Building the Kantorovich potential of five electrons on 10 sites of a kagome lattice

A finite lattice model has five electrons, at most one per site. Along two unit vectors at 60°, the sites are A (6,0), B (3,1), C (5,1), D (2,2), E (4,2), F (1,3), G (2,3), H (3,3), J (0,4), K (2,4):

          A
     B   C
    D   E
   F G H
  J   K

The Coulomb pair energy 60/r is rounded to w = 60, 35, 30, 23, 20, 17, 17, 15, 14, 11 at squared distances r² = 1, 3, 4, 7, 9, 12, 13, 16, 19, 28. The mean occupations are ρ = A 0.8, B 0.4, C 0.6, D 0.8, E 0.2, F 0.6, G 0.6, H 0.2, J 0.4, K 0.4. A plan is a mixture of configurations (lists of occupied sites) with these means, and V is the least mean repulsion of any plan. No quantum state with these occupations has less.

The pair energies are
   B  C  D  E  F  G  H  J  K
A 23 60 17 30 14 17 20 11 15
B    30 60 35 30 35 30 20 23
C       23 60 17 23 30 14 20
D          30 60 60 35 30 30
E             23 35 60 17 30
F                60 30 60 35
G                   60 35 60
H                      23 60
J                         30

Given any potential u on the sites, call a configuration's repulsion minus its sum of u its net energy. If c is the lowest of the 252 net energies, averaging gives V ≥ c + Σ u_i ρ_i. Start from the Hartree potential Σ_{j≠i} w_ij ρ_j, rounded: u = A 98, B 154, C 134, D 160, E 164, F 166, G 182, H 173, J 126, K 144. The lowest are BCFHJ, BCGHJ, with c = 284 − 154 − 134 − 166 − 173 − 126 = −469, so V ≥ −469 + 732.6 = 263.6.

If every lowest configuration has at most k electrons in a set S, but ρ(S) > k, raising u on S by δ gains δ(ρ(S) − k), until a fuller configuration ties. Each step scans many sets for an S with a large gain. It lists the configurations that are lowest, then one that ties with them soonest and its present net energy. A site written twice counts double, and is raised by 2δ.
1. S = ACD has ρ = 2.2 but gets 1 from BCFHJ, BCGHJ. ADEJK has 2 there, at 240 − 98 − 160 − 164 − 126 − 144 = −452, so δ = 17. Now u = (115, 154, 151, 177, 164, 166, 182, 173, 126, 144), c = −486, V ≥ 284.
2. S = ABCDGK has ρ = 3.6 but gets at most 3 from ADEJK, BCDHJ, BCFHJ, BCGHJ. BCDJK has 4 there, at 280 − 154 − 151 − 177 − 126 − 144 = −472, so δ = 14. Now u = (129, 168, 165, 191, 164, 166, 196, 173, 126, 158), c = −528, V ≥ 292.4.
3. S = ACDFG has ρ = 3.4 but gets 2 from ADEJK, BCDHJ, BCDJK, BCGHJ. ADEFK has 3 there, at 284 − 129 − 191 − 164 − 166 − 158 = −524, so δ = 4. Now u = (133, 168, 169, 195, 164, 170, 200, 173, 126, 158), c = −536, V ≥ 298.
4. S = ABDFGHJK has ρ = 4.2 but gets 4 from ADEFK, ADEGJ, ADEJK, BCDHJ, BCDJK, BCGHJ. ABDHJ has 5 there, at 269 − 133 − 168 − 195 − 173 − 126 = −526, so δ = 10. Now u = (143, 178, 169, 205, 164, 180, 210, 183, 136, 168), c = −576, V ≥ 300.
5. S = AC has ρ = 1.4 but gets 1 from ABDHJ, ABGHJ, ADEFK, ADEGJ, ADEJK, BCDHJ, BCDJK, BCGHJ. ACDFH has 2 there, at 306 − 143 − 169 − 205 − 180 − 183 = −574, so δ = 2. Now u = (145, 178, 171, 205, 164, 180, 210, 183, 136, 168), c = −578, V ≥ 300.8.
6. S = BDFG has ρ = 2.4 but gets at most 2 from ABDHJ, ABGHJ, ACDFH, ACDFK, ADEFK, ADEGJ, ADEJK, BCDHJ, BCDJK, BCGHJ. ABFGH has 3 there, at 319 − 145 − 178 − 180 − 210 − 183 = −577, so δ = 1. Now u = (145, 179, 171, 206, 164, 181, 211, 183, 136, 168), c = −580, V ≥ 301.2.
7. S = ABCDG has ρ = 3.2 but gets at most 3 from ABDHJ, ABFGH, ABGHJ, ACDFH, ACDFK, ADEFK, ADEGJ, BCDHJ, BCDJK, BCFGH, BCGHJ. ACDGJ has 4 there, at 290 − 145 − 171 − 206 − 211 − 136 = −579, so δ = 1. Now u = (146, 180, 172, 207, 164, 181, 212, 183, 136, 168), c = −583, V ≥ 301.4.
8. S = BDDFG has ρ = 3.2 but gets at most 3 from ABDHJ, ABFGH, ABGHJ, ACDFH, ACDFK, ACDGJ, ADEGJ, BCDHJ, BCDJK, BCFGH, BCGHJ. BCDFK has 4 there, at 328 − 180 − 172 − 207 − 181 − 168 = −580, so δ = 3. Now u = (146, 183, 172, 213, 164, 184, 215, 183, 136, 168), c = −592, V ≥ 302.

The lowest configurations can now be mixed into ρ, and such a plan attains the bound:
probability | configuration | repulsion | sum of u
0.2 | ABFGH | 23 + 14 + 17 + 20 + 30 + 35 + 30 + 60 + 30 + 60 = 319 | 911
0.2 | ACDFK | 60 + 17 + 14 + 15 + 23 + 17 + 20 + 60 + 30 + 35 = 291 | 883
0.2 | ACDGJ | 60 + 17 + 17 + 11 + 23 + 23 + 14 + 60 + 30 + 35 = 290 | 882
0.2 | ADEGJ | 17 + 30 + 17 + 11 + 30 + 60 + 30 + 35 + 17 + 35 = 282 | 874
0.2 | BCDFK | 30 + 60 + 30 + 23 + 23 + 17 + 20 + 60 + 30 + 35 = 328 | 920
Hence V = 0.2·319 + 0.2·291 + 0.2·290 + 0.2·282 + 0.2·328 = 302, which is 64.48 below the mean field, Σ_{i<j} w_ij ρ_i ρ_j = 366.48. Relative to that 64.48, the gap was 60% initially, 15% after step 2, 3.1% after step 4, 1.2% after step 6 and 0.93% after step 7.

An error in the potential leaves the bound valid, at this price:
change | a lowest configuration | change in c | change in Σ u_i ρ_i | loss
u_A + 5 | ABDHJ | −5 | 4 | 1
u_A − 5 | BCDFK | 0 | −4 | 4
u_C + 5 | ACDFH | −5 | 3 | 2
u_C − 5 | ABDHJ | 0 | −3 | 3
u_G + 5 | ABFGH | −5 | 3 | 2
u_G − 5 | ABDHJ | 0 | −3 | 3
u_J + 5 | ABDHJ | −5 | 2 | 3
u_J − 5 | ABFGH | 0 | −2 | 2